Squares of differential operators for a quartic dispersion

(a) On the line, with p = −i d/dx, let H = p⁴ + (1/2)px²p + p² + 4x⁴ − 3x². Enclose E₀, the infimum of ⟨H⟩.
(b) As in (a), with H = p⁴ + 2px²p + p² + 4x⁴ − 3x².
(c) As in (a), with H = p⁴ + 6px²p + p² + 4x⁴ − 3x².

Bounds are rounded outwards (lower ones down, upper ones up). Gaps and percentages come from the rounded numbers as printed.

(a) H is real, so take ψ real. Products are reduced by parts: ∫fψψ′ = −½∫f′ψ², ∫fψ′ψ″ = −½∫f′ψ′² and ∫fψψ″ = ∫(½f″ψ² − fψ′²).

The squares
  ‖ψ″ − (1/4)x²ψ + (1/2)ψ‖² = ⟨p⁴ + (1/2)px²p − p² + (1/16)x⁴ − (1/4)x² − 1/4⟩
  (63/16)‖x²ψ − (38/63)ψ‖² = ⟨(63/16)x⁴ − (19/4)x² + 361/252⟩
  2‖ψ′ + xψ‖² = ⟨2p² + 2x² − 2⟩
add up to ⟨H − 103/126⟩, so E₀ ≥ 103/126 > 0.817.

Mixing xψ′ into the squares does better:
  ‖ψ″ + 2x²ψ + (53/25)xψ′ + (4/5)ψ‖² = ⟨p⁴ + (309/625)px²p − (93/25)p² + 4x⁴ − (238/25)x² + 368/125⟩
  (7/1250)‖xψ′ + (5/7)ψ‖² = ⟨(7/1250)px²p − 1/875⟩
  (118/25)‖ψ′ + (277/236)xψ‖² = ⟨(118/25)p² + (76729/11800)x² − 277/50⟩
  (207/11800)‖xψ‖² = ⟨(207/11800)x²⟩
These add up to ⟨H − 909/350⟩, so E₀ ≥ 909/350 > 2.597.

The state e^(−2x²/3) has ⟨p⁴⟩ = 4/3, ⟨px²p⟩ = 3/4, ⟨p²⟩ = 2/3, ⟨x⁴⟩ = 27/64 and ⟨x²⟩ = 3/8, so E₀ ≤ 4/3 + 3/8 + 2/3 + 27/16 − 9/8 = 47/16 < 2.938.

The state (1 + x²/3)e^(−5x²/6) has ⟨p⁴⟩ = 1475/1476, ⟨px²p⟩ = 131/164, ⟨p²⟩ = 145/246, ⟨x⁴⟩ = 423/820 and ⟨x²⟩ = 35/82, so E₀ ≤ 1475/1476 + 131/328 + 145/246 + 423/205 − 105/82 = 40901/14760 < 2.772.

So 2.597 ≤ E₀ ≤ 2.772, a gap of 5.8% of the height above the least value of H's Weyl symbol (3.03). Numerically (uncertified) E₀ ≈ 2.7163. On the same scale the lower bounds 0.817 and 2.597 miss it by 63% and 3.9%, and the upper bounds 2.938 and 2.772 by 7.3% and 1.8%.

(b) The squares
  ‖ψ″ − x²ψ + ψ‖² = ⟨p⁴ + 2px²p − 2p² + x⁴ − 2x² − 1⟩
  3‖x²ψ − (2/3)ψ‖² = ⟨3x⁴ − 4x² + 4/3⟩
  3‖ψ′ + xψ‖² = ⟨3p² + 3x² − 3⟩
add up to ⟨H − 8/3⟩, so E₀ ≥ 8/3 > 2.666.

Mixing xψ′ into the squares does better:
  ‖ψ″ + 2x²ψ + (39/16)xψ′ + ψ‖² = ⟨p⁴ + (497/256)px²p − (71/16)p² + 4x⁴ − (85/8)x² + 41/16⟩
  (15/256)‖xψ′‖² = ⟨(15/256)px²p⟩
  (87/16)‖ψ′ + (103/87)xψ‖² = ⟨(87/16)p² + (10609/1392)x² − 103/16⟩
  (5/1392)‖xψ‖² = ⟨(5/1392)x²⟩
These add up to ⟨H − 31/8⟩, so E₀ ≥ 31/8 = 3.875.

The state e^(−5x²/8) has ⟨p⁴⟩ = 75/64, ⟨px²p⟩ = 3/4, ⟨p²⟩ = 5/8, ⟨x⁴⟩ = 12/25 and ⟨x²⟩ = 2/5, so E₀ ≤ 75/64 + 3/2 + 5/8 + 48/25 − 6/5 = 6427/1600 < 4.017.

So 3.875 ≤ E₀ ≤ 4.017, a gap of 4.0% of the height above the least value of H's Weyl symbol (3.52). Numerically (uncertified) E₀ ≈ 3.9597. On the same scale the lower bounds 2.666 and 3.875 miss it by 37% and 2.4%, and the upper by 1.6%.

(c) The squares
  ‖ψ″ − 2x²ψ + (13/8)ψ‖² = ⟨p⁴ + 4px²p − (13/4)p² + 4x⁴ − (13/2)x² − 87/64⟩
  2‖xψ′‖² = ⟨2px²p⟩
  (17/4)‖ψ′ + (15/17)xψ‖² = ⟨(17/4)p² + (225/68)x² − 15/4⟩
  (13/68)‖xψ‖² = ⟨(13/68)x²⟩
add up to ⟨H − 327/64⟩, so E₀ ≥ 327/64 > 5.109.

Mixing xψ′ into the squares does better:
  ‖ψ″ + 2x²ψ + (79/25)xψ′ + (7/5)ψ‖² = ⟨p⁴ + (3741/625)px²p − (149/25)p² + 4x⁴ − (334/25)x² + 192/125⟩
  (9/625)‖xψ′ − (5/3)ψ‖² = ⟨(9/625)px²p + 8/125⟩
  (174/25)‖ψ′ + (106/87)xψ‖² = ⟨(174/25)p² + (22472/2175)x² − 212/25⟩
  (61/2175)‖xψ‖² = ⟨(61/2175)x²⟩
These add up to ⟨H − 172/25⟩, so E₀ ≥ 172/25 = 6.88.

The state e^(−5x²/8) has ⟨p⁴⟩ = 75/64, ⟨px²p⟩ = 3/4, ⟨p²⟩ = 5/8, ⟨x⁴⟩ = 12/25 and ⟨x²⟩ = 2/5, so E₀ ≤ 75/64 + 9/2 + 5/8 + 48/25 − 6/5 = 11227/1600 < 7.017.

So 6.880 ≤ E₀ ≤ 7.017, a gap of 3.0% of the height above the least value of H's Weyl symbol (4.55). Numerically (uncertified) E₀ ≈ 6.9842. On the same scale the lower bounds 5.109 and 6.880 miss it by 41% and 2.3%, and the upper by 0.72%.